A spin glass with unequal bonds on the ruby lattice, repeating every 24 sites

The infinite ruby lattice has sites (−1,−1), (2,−1), (1,1), (3,1), (−1,2), (1,3), repeated with periods (5,0) and (0,5), with metric R² = x² + xy + y². Spins σ = ±1 have H = −Σ J σσ′, with bonds on the pairs at R² = 3 and those at 4. The couplings have periods (10,0) and (0,10). A cell's sites are a (−1,−1), b (2,−1), c (4,−1), d (7,−1), e (1,1), f (3,1), g (6,1), h (8,1), i (−1,2), j (4,2), k (1,3), l (6,3), m (−1,4), n (2,4), o (4,4), p (7,4), q (1,6), r (3,6), s (6,6), t (8,6), u (−1,7), v (4,7), w (1,8), x (6,8). Two letters name a bond, which may cross into the next cell. Unless listed, J = 1.

Sample 1: J = −1 on cv, ef, ei, ps, sv, tx; J = −2 on lp, mp; J = 2 on dg, ip, jn, mt; J = −3 on bc, ek, fk, gl; J = 3 on km, lo, nq, st, sx.
Sample 2: J = −1 on dg, qw, rv, st; J = 2 on cx, jo, mp; J = −3 on im; J = 3 on aw, bv, bw, du, gl, hi, lo, or, qr, sx, tx.
Sample 3: J = −1 on aw, bc, be, dg, dx, fj, fk, gj, hl, lo, ps, rv; J = −2 on gh; J = 2 on ad, bw, cx, du, hi, qu, qw, tu, tx; J = −3 on im, km; J = 3 on ek, jn, mt, st.
Sample 4: J = −1 on mp, rw; J = −2 on sx, tu; J = 2 on ad, ef, im, jo, qw; J = −3 on au, aw; J = 3 on be, bv, cf, ek, gl, ip, km, ps, qu, st, sv.

Bound each sample's ground-state energy per cell, E₀, over all configurations of the infinite lattice.

Per cell, E = −S + 2W, where S is the sum of the strengths |J|, and W is that sum over the broken (positive) terms. A loop with a negative product of J is frustrated: it must break a bond. If such loops are weighted so that those through each term add to at most its strength, their total weight is at most W. Those tried here repeat no letter, and loops must close in the infinite lattice.

Sample 1 has S = 72. Its shortest candidates have 3 terms (efk, ghl, imp, stx), and the best weights give W ≥ 4. Breaking ef, gh, im, tx in every cell would pay for these, but gives fjnk no break. Allowing up to 4, 5, 6 terms (8, 18, 24 candidates) gives 6, 8, 9.
The certificate puts weight 1 on efk, ghl, imp, stx, fjnk, gjol, bcfke, eipmk, lorvsp. So E₀ ≥ −72 + 2·9 = −54.
Setting σ = −1 only on c, d, e, f, g, h, p, s, t, x, and reversing all spins with each step of (10,0), breaks be, ef, fj, gj, hl, mp, ps, tx, so W = 9 and E₀ = −54. The shortest loops proved 44% of W.

Sample 2 has S = 75. Its shortest candidates have 3 terms (imp, qrw, stx), and the best weights give W ≥ 3. Breaking ip, qw, st in every cell would pay for these, but gives adgh no break. Allowing up to 4, 5 terms (8, 17 candidates) gives 6, 7.
The certificate puts weight 1 on imp, stx, adgh, auqw, bvrw, eimk, himpl. So E₀ ≥ −75 + 2·7 = −61.
Setting σ = +1 on the whole cell breaks dg, im, qw, rv, st, so W = 7 and E₀ = −61. The shortest loops proved 43% of W.

Sample 3 has S = 70. Its shortest candidates have 3 terms (bcv, efk, imp), and the best weights give W ≥ 3. Breaking bc, ef, ip in every cell would pay for these, but gives auqw no break. Allowing up to 4, 5, 6, 7, 8 terms (8, 21, 27, 40, 72 candidates) gives 6, 7, 7, 7, 8.
The certificate puts weight 1 on dutx, hipl, mpst; 1/2 on bcv, efk, auqw, bvrw, aduqw, bcfke, efjnk, kmtuqn, ahiebwqu, cfjgdutx. So E₀ ≥ −70 + 2·8 = −54.
Setting σ = +1 only on c, f, g, l, m, s, t, v, x breaks aw, be, bv, ef, lp, mp, tu, so W = 8 and E₀ = −54. The shortest loops proved 38% of W.

Sample 4 has S = 81. Its shortest candidates have 3 terms (adu, imp, qrw, stx), and the best weights give W ≥ 4. Breaking du, mp, qr, tx in every cell would pay for these, but gives bvrw no break. Allowing up to 4, 5, 6 terms (8, 16, 24 candidates) gives 5, 5, 7.
The certificate puts weight 1 on adu, imp, qrw, stx, cvsx, ahiebw, kmtuqn. So E₀ ≥ −81 + 2·7 = −67.
Setting σ = +1 only on q, u, w breaks bw, du, mp, nq, qr, sx, so W = 7 and E₀ = −67. The shortest loops proved 57% of W.

All this took 0.4 s, with the cell's loops already listed.